Ising model on the Shastry–Sutherland lattice, with J₁, J₂, J₃, J₅ and J₇

The infinite Shastry–Sutherland lattice has sites (1,−2), (−2,−1), (2,1), (−1,2), repeated with periods (6,0) and (0,6), with metric R² = x² + y². Each site has a spin σ = ±1, and H = Σ J σᵢσⱼ, counting each pair once, with couplings labelled by symmetry class.

class | R² | example | pairs per site
1 | 8 | (4,−1) to (2,1) | 1/2
2 | 10 | (2,1) to (−1,2) | 2
3 | 20 | (−2,−1) to (2,1) | 1
5 | 34 | (1,−2) to (−4,1) | 2
7 | 58 | (−5,−2) to (2,1) | 2

Bound the ground-state energy per site, E₀, for (J₁, J₂, J₃, J₅, J₇) = (4, −3, 1, 1, −1), (3, 1, 2, −2, 2), (3, −1, 1, 1, −1), (−3, 2, 1, 1, −1), (−20, −5, 4, −1, 2), (3, 1, 1, 1, −1), (4, 1, −2, −1, 1) and (10, −6, 6, −8, 5).

With spatial averages C = ⟨σᵢσⱼ⟩, the energy per site is E = (1/2)J₁C₁ + 2J₂C₂ + J₃C₃ + 2J₅C₅ + 2J₇C₇. An inequality that holds in every state of a small cluster can be averaged over all the cluster's symmetry images. That makes it a linear constraint on these moments in any configuration, periodic or not. Below, a, b, c, … are the values on a cluster's sites, in order, and brackets give the classes of their pairs. Each step adds a constraint that the last optimum violates, and minimizes E again. The steps were picked from a wider search, with the final certificate known.

For (4, −3, 1, 1, −1), E = 2C₁ − 6C₂ + C₃ + 2C₅ − 2C₇. Term by term, E ≥ −13 at the moments (C₁, C₂, C₃, C₅, C₇) = (−1, 1, −1, −1, 1).
On the triangle a (2,1), b (−1,2), c (1,4) [bc in class 1; ab, ac in 2], ⟨(b+c−a)²⟩ = 3 + 2C₁ − 4C₂ ≥ 1, as the sum is odd, so L₁ = 1 + C₁ − 2C₂ ≥ 0. It was −2 at the last optimum; now linear programming gives E ≥ −9 at (1, 1, −1, −1, 1).
On the triangle a (−2,−1), b (2,1), c (5,2) [bc in 2; ab in 3; ac in 7], (a+b−c)² ≥ 1 gives L₂ = 1 − C₂ + C₃ − C₇ ≥ 0. It was −2; now E ≥ −7 at (1, 1, 1, −1, 1).
On (−2,−1), (2,1), (1,4) [bc in 2; ab in 3; ac in 5], (a−b+c)² ≥ 1 gives L₃ = 1 − C₂ − C₃ + C₅ ≥ 0. It was −2; now E ≥ −6 at (−1, 0, 0, −1, 1).
On (4,−1), (−1,2), (1,4) [bc in 1; ab, ac in 5], (a+b+c)² ≥ 1 gives L₄ = 1 + C₁ + 2C₅ ≥ 0. It was −2; now E ≥ −5 at (−1/3, 1/3, 1/3, −1/3, 1).
The certificate is E + 5 = (3/2)L₁ + 2L₂ + L₃ + (1/2)L₄, in which no term is negative. From above, a search of periodic cells suggests σ = −1 only where 3x + y ≡ 1, 3 mod 8 (16-site cell). Per cell 4 of 8, 8 of 32, 8 of 16, 24 of 32 and 8 of 32 pairs are antiparallel, and the moments are (0, 1/2, 0, −1/2, 1/2), so E₀ = −5.
Relative to the ordering energy (a uniformly random configuration’s energy minus this one’s), 5, the gap went 160%, 80%, 40%, 20%, 0, and dropping one constraint reopens it to 60% (L₁), 80% (L₂), 40% (L₃) or 20% (L₄). The simpler choice of σ = −1 only where y ≡ 1, 4, 5, 8, 11, 16 mod 18 (12-site cell) has moments (−1, 0, −1/3, 0, 2/3), so the certificate's nonzero term is L₃ = 4/3, and it lies 4/3 above the lower bound.

For (3, 1, 2, −2, 2), E = (3/2)C₁ + 2C₂ + 2C₃ − 4C₅ + 4C₇. With L₁ to L₄, E ≥ −27/2 at (−1, −1, −1, 1, −1).
On the sites of L₂, (a+b+c)² ≥ 1 gives L₅ = 1 + C₂ + C₃ + C₇ ≥ 0. It was −2; now E ≥ −19/2 at (−1, −1, 1, 1, −1).
On the sites of L₄, (b+c−a)² ≥ 1 gives L₆ = 1 + C₁ − 2C₅ ≥ 0. It was −2; now E ≥ −13/2 at (1, −1, 1, 1, −1).
On (−2,−1), (5,2), (1,4) [bc in 3; ac in 5; ab in 7], (a+b−c)² ≥ 1 gives L₇ = 1 − C₃ − C₅ + C₇ ≥ 0. It was −2, but (1, 1, −1, 1, −1) still reaches −13/2.
On the sites of L₃, (a+b−c)² ≥ 1 gives L₈ = 1 − C₂ + C₃ − C₅ ≥ 0. It was −2; now E ≥ −35/6 at (−1/3, 1/3, −1/3, 1/3, −1).
On a (1,−2), b (2,1), c (−5,−2), d (−2,5) [ab in 2; bc, cd, da in 7], one of a = b, b ≠ c, c ≠ d, d ≠ a must fail. Their failure rates obey (1 − C₂)/2 + 3(1 + C₇)/2 ≥ 1, or L₉ = 2 − C₂ + 3C₇ ≥ 0. It was −4/3; now E ≥ −11/2 at (1/3, 0, −1/3, 2/3, −2/3).
The certificate is E + 11/2 = (5/2)L₅ + (3/2)L₆ + (3/4)L₇ + (1/4)L₈ + (1/4)L₉. Take σ = −1 only where x − y ≡ 1, 3, 5, 9, 11, 17, 25, 31, 33 mod 36 (24-site cell). Per cell 4 of 12, 24 of 48, 16 of 24, 8 of 48 and 40 of 48 pairs are antiparallel, which matches the optimum, so E₀ = −11/2.
Relative to the ordering energy, 11/2, the gap went 145%, 73%, 18%, 18%, 6.1%, 0, and dropping one constraint reopens it to 91% (L₅), 48% (L₆), 18% (L₇), 3.6% (L₈) or 6.1% (L₉). For general couplings the multipliers are (6J₂ + 2J₃ + 2J₇ − J₁ − 2J₅)/6 on L₅, J₁/2 on L₆, (6J₂ + 2J₇ − 7J₁ − 4J₃ − 14J₅)/12 on L₇, (4J₃ − 5J₁ − 6J₂ − 10J₅ − 2J₇)/12 on L₈ and (J₁ − 2J₂ + 2J₅ + 2J₇)/4 on L₉. Varying J₃ alone, the proof holds for 5/4 ≤ J₃ ≤ 17/4. Below 5/4 the structure is beaten by σ = −1 only where y ≡ 1, 2, 7, 11, 16, 17, 20, 22 mod 24 (16-site cell), with moments (−1/2, −1/4, 0, 1/4, −3/4).

For (3, −1, 1, 1, −1), E = (3/2)C₁ − 2C₂ + C₃ + 2C₅ − 2C₇. With L₁ to L₉, E ≥ −7/2 at (−1, 0, 0, 0, 1).
On a (−1,2), b (1,−2), c (8,1), d (1,4) [da in 1; ab in 3; bc, cd in 7], one of a = b, b = c, c = d, d ≠ a must fail. Their failure rates obey (1 − C₃)/2 + 2(1 − C₇)/2 + (1 + C₁)/2 ≥ 1, or L₁₀ = 2 + C₁ − C₃ − 2C₇ ≥ 0. It was −1; now E ≥ −33/10 at (−1/5, 2/5, 1/5, −2/5, 4/5).
On the sites of L₇, (a−b+c)² ≥ 1 gives L₁₁ = 1 − C₃ + C₅ − C₇ ≥ 0. It was −2/5; now E ≥ −13/4 at (−1/2, 1/4, 0, −1/4, 3/4).
The certificate is E + 13/4 = (5/16)L₁ + (11/8)L₂ + (15/16)L₄ + (1/4)L₁₀ + (1/8)L₁₁. Take σ = −1 only where y ≡ 1, 2, 5, 8, 16, 19, 22, 23 mod 24 (16-site cell). Per cell 6 of 8, 12 of 32, 8 of 16, 20 of 32 and 4 of 32 pairs are antiparallel, which matches the optimum, so E₀ = −13/4.
Relative to the ordering energy, 13/4, the gap went 7.7%, 1.5%, 0, and dropping one constraint reopens it to 14% (L₁), 69% (L₂), 54% (L₄), 7.7% (L₁₀) or 1.5% (L₁₁). As C₅ = −1/4 − (1/16)L₁ + (1/8)L₂ + (5/16)L₄ − (1/4)L₁₀ + (3/8)L₁₁, any configuration within ε of E₀ has −1/4 − ε ≤ C₅ ≤ −1/4 + 3ε.

For (−3, 2, 1, 1, −1), E = −(3/2)C₁ + 4C₂ + C₃ + 2C₅ − 2C₇. With L₁ to L₁₁, E ≥ −21/2 at (1, −1, −1, −1, 1).
On the sites of L₃, (a+b+c)² ≥ 1 gives L₁₂ = 1 + C₂ + C₃ + C₅ ≥ 0. It was −2; now E ≥ −15/2 at (1, −1, 0, 0, 1).
On (1,−2), (2,1), (−1,2) [ab, bc in 2; ac in 3], (a+b+c)² ≥ 1 gives L₁₃ = 1 + 2C₂ + C₃ ≥ 0. It was −1; now E ≥ −35/6 at (1, −1/3, −1/3, −1/3, 1).
On a (2,1), b (−5,−2), c (−2,5), d (1,−2) [da in 2; ab, bc, cd in 7], one of a = b, b = c, c = d, d ≠ a must fail. Their failure rates obey 3(1 − C₇)/2 + (1 + C₂)/2 ≥ 1, or L₁₄ = 2 + C₂ − 3C₇ ≥ 0. It was −4/3; now E ≥ −11/2 at (1, −1/2, 0, −1/2, 1/2).
The certificate is E + 11/2 = (5/4)L₁₁ + (3/4)L₁₂ + (3/2)L₁₃ + (1/4)L₁₄ + (3/2)(1 − C₁). Take σ = −1 only where x − y ≡ 1, 5, 7, 11, 15, 21 mod 24 (16-site cell). Per cell 0 of 8, 24 of 32, 8 of 16, 24 of 32 and 8 of 32 pairs are antiparallel, which matches the optimum, so E₀ = −11/2.
Relative to the ordering energy, 11/2, the gap went 91%, 36%, 6.1%, 0, and dropping one constraint reopens it to 30% (L₁₁), 11% (L₁₂), 18% (L₁₃) or 6.1% (L₁₄). For general couplings the multipliers are (3J₂ − 3J₃ + 3J₅ + J₇)/4 on L₁₁, (3J₃ + 5J₅ − 3J₂ − J₇)/4 on L₁₂, (3J₂ − J₃ − J₅ + J₇)/2 on L₁₃, (J₃ − J₂ − J₅ − 3J₇)/4 on L₁₄ and −J₁/2 on (1 − C₁). Varying J₅ alone, the proof holds for 2/5 ≤ J₅ ≤ 2. Above 2 the structure is beaten by σ = −1 only where x ≡ 0 mod 2 (4-site cell), with moments (1, −1, 1, −1, −1).

For (−20, −5, 4, −1, 2), E = −10C₁ − 10C₂ + 4C₃ − 2C₅ + 4C₇. With L₁ to L₁₄, E ≥ −22 at (1, 1, −1/3, −1/3, −1/3).
On the sites of L₁₃, (a−b+c)² ≥ 1 gives L₁₅ = 1 − 2C₂ + C₃ ≥ 0. It was −4/3; now E ≥ −18 at (1, 1/2, 0, 1/2, −1/2).
The certificate is E + 18 = L₇ + L₈ + L₉ + 4L₁₅ + 10(1 − C₁). Take σ = −1 only where x − y ≡ 1, 3, 5, 7, 9, 11 mod 24 (16-site cell). Per cell 0 of 8, 8 of 32, 8 of 16, 8 of 32 and 24 of 32 pairs are antiparallel, which matches the optimum, so E₀ = −18.
Relative to the ordering energy, 18, the gap went 22%, 0, and dropping one constraint reopens it to 7.4% (L₇), 4.4% (L₈), 7.4% (L₉) or 22% (L₁₅). The simpler choice of σ = +1 everywhere has moments (1, 1, 1, 1, 1), so the certificate's nonzero term is L₉ = 4, and it lies 4 above the lower bound.

For (3, 1, 1, 1, −1), E = (3/2)C₁ + 2C₂ + C₃ + 2C₅ − 2C₇. With L₁ to L₁₅, E ≥ −37/10 at (−1, −1/5, −3/5, 0, 3/5).
On the sites of L₁, (a+b+c)² ≥ 1 gives L₁₆ = 1 + C₁ + 2C₂ ≥ 0. It was −2/5; now E ≥ −7/2 at (−3/5, −1/5, −3/5, −1/5, 3/5).
On a (−2,−1), b (4,−1), c (2,1), d (−1,2), e (5,2), f (1,4), add these lines, whose means follow the arrows:
  bc + df → 2C₁
  ad + be + cd + cf → 4C₂
  ac → C₃
  af + bd + bf → 3C₅
  −ae → −C₇
Over 2⁶ states the least sum is −3, so L₁₇ = 3 + 2C₁ + 4C₂ + C₃ + 3C₅ − C₇ ≥ 0. It was −4/5; now E ≥ −19/6 at (−1, 0, −1/3, 0, 2/3).
The certificate is E + 19/6 = (7/12)L₂ + (1/12)L₄ + (7/36)L₁₀ + (5/36)L₁₄ + (11/18)L₁₇. Take σ = −1 only where y ≡ 1, 4, 5, 8, 11, 16 mod 18 (12-site cell). Per cell 6 of 6, 12 of 24, 8 of 12, 12 of 24 and 4 of 24 pairs are antiparallel, which matches the optimum, so E₀ = −19/6.
Relative to the ordering energy, 19/6, the gap went 17%, 11%, 0, and dropping one constraint reopens it to 7.4% (L₂), 1.5% (L₄), 4.2% (L₁₄) or 11% (L₁₇). Dropping just L₁₀ costs nothing. As C₃ = −1/3 + (2/3)L₂ − (1/3)L₄ − (1/9)L₁₀ − (2/9)L₁₄ + (2/9)L₁₇, any configuration within ε of E₀ has −1/3 − 4ε ≤ C₃ ≤ −1/3 + (8/7)ε.

For (4, 1, −2, −1, 1), E = 2C₁ + 2C₂ − 2C₃ − 2C₅ + 2C₇. With L₁ to L₁₇, E ≥ −4 at (−1, 0, 1, 0, 0).
The certificate is E + 4 = 2L₇ + L₁₆ + (1 + C₁). Take σ = −1 only where 3x + y ≡ 1, 11 mod 12 (8-site cell). Per cell 4 of 4, 8 of 16, 0 of 8, 8 of 16 and 8 of 16 pairs are antiparallel, which matches the optimum, so E₀ = −4.
Relative to the ordering energy, 4, dropping one constraint reopens the gap to 50% (L₇) or 25% (L₁₆). For general couplings the multipliers are −J₅ − J₇ on L₆, 2J₇ on L₇, J₂ on L₁₆, (J₁ − 2J₂ + 2J₅ + 2J₇)/2 on (1 + C₁) and −J₃ − 2J₇ on (1 − C₃). Varying J₅ alone, the proof holds for −2 ≤ J₅ ≤ −1. Below −2 the structure is beaten by σ = −1 only where x − y ≡ 1, 3 mod 8 (16-site cell), with moments (0, −1/2, 0, 1/2, −1/2).

For (10, −6, 6, −8, 5), E = 5C₁ − 12C₂ + 6C₃ − 16C₅ + 10C₇. With L₁ to L₁₇, E ≥ −19 at (0, 1/2, 0, 1/2, −1/2).
On a (1,−2), b (4,−1), c (2,1), d (8,1), e (1,4) [bc in 1; ab, ac, ce in 2; bd in 3; be in 5; ae, cd in a further class 6, with R² = 36; ad, de in 7], ⟨(a−b−c+d+e)²⟩ = 5 + 2C₁ − 6C₂ − 2C₃ − 2C₅ + 4C₇ ≥ 1, so L₁₈ = 2 + C₁ − 3C₂ − C₃ − C₅ + 2C₇ ≥ 0. It was −1; now E ≥ −91/5 at (−3/5, 1/5, −3/5, 1/5, −3/5).
On a (5,−4), b (1,−2), c (7,−2), d (−2,−1), e (4,−1), f (2,1), g (−1,2), k (5,2), l (1,4), m (4,5), add:
  2(ac + ef) → 4C₁
  −(ae + bd + ce + dg + fg + fl + km + lm) − 2(be + bf + ek + fk) → −16C₂
  ab + bg + ck + kl − (df + fm) → 2C₃
  −(eg + el) − 3(af + cf) → −8C₅
  4(bm + dk) + 2(ad + cm) → 12C₇
  2(ak + bc) − (bl + de + em + gk) → 0, in class 6
  ag + cl − 2dm → 0, in a further class 9, with R² = 72
Over 2¹⁰ states the least sum is −14, so L₁₉ = 7 + 2C₁ − 8C₂ + C₃ − 4C₅ + 6C₇ ≥ 0. It was −4/5; now E ≥ −18 at (1/4, 1/8, −1/4, 5/8, −5/8).
The certificate is E + 18 = 4L₆ + (1/4)L₇ + (23/4)L₈ + (9/4)L₉ + (1/2)L₁₉. Take σ = −1 only where 2x + 3y ≡ 1, 2, 4, 5, 11, 13, 14, 20, 22, 23, 31, 32, 34, 40, 41, 43 mod 48 (32-site cell). Per cell 6 of 16, 28 of 64, 20 of 32, 12 of 64 and 52 of 64 pairs are antiparallel, which matches the optimum, so E₀ = −18.
Relative to the ordering energy, 18, the gap went 5.6%, 1.1%, 0, and dropping one constraint reopens it to 23% (L₆), 1.1% (L₇), 22% (L₈), 2.4% (L₉) or 1.1% (L₁₉). For general couplings the multipliers are (3J₁ + 6J₂ + 2J₃ − 2J₅ + 2J₇)/8 on L₆, (−15J₁ − 6J₂ − 18J₃ − 30J₅ − 2J₇)/32 on L₇, (6J₂ + 18J₃ + 2J₇ − 17J₁ − 34J₅)/32 on L₈, (J₁ + 26J₂ + 14J₃ + 2J₅ + 30J₇)/32 on L₉ and (J₁ − 6J₂ − 2J₃ + 2J₅ − 2J₇)/16 on L₁₉. Varying J₇ alone, the proof holds for 13/5 ≤ J₇ ≤ 9. Above 9 the structure is beaten by σ = −1 only where x − y ≡ 1, 3, 5, 9, 11, 17, 25, 31, 33 mod 36 (24-site cell), with moments (1/3, 0, −1/3, 2/3, −2/3).

The searches whose results were kept took 0.8 s.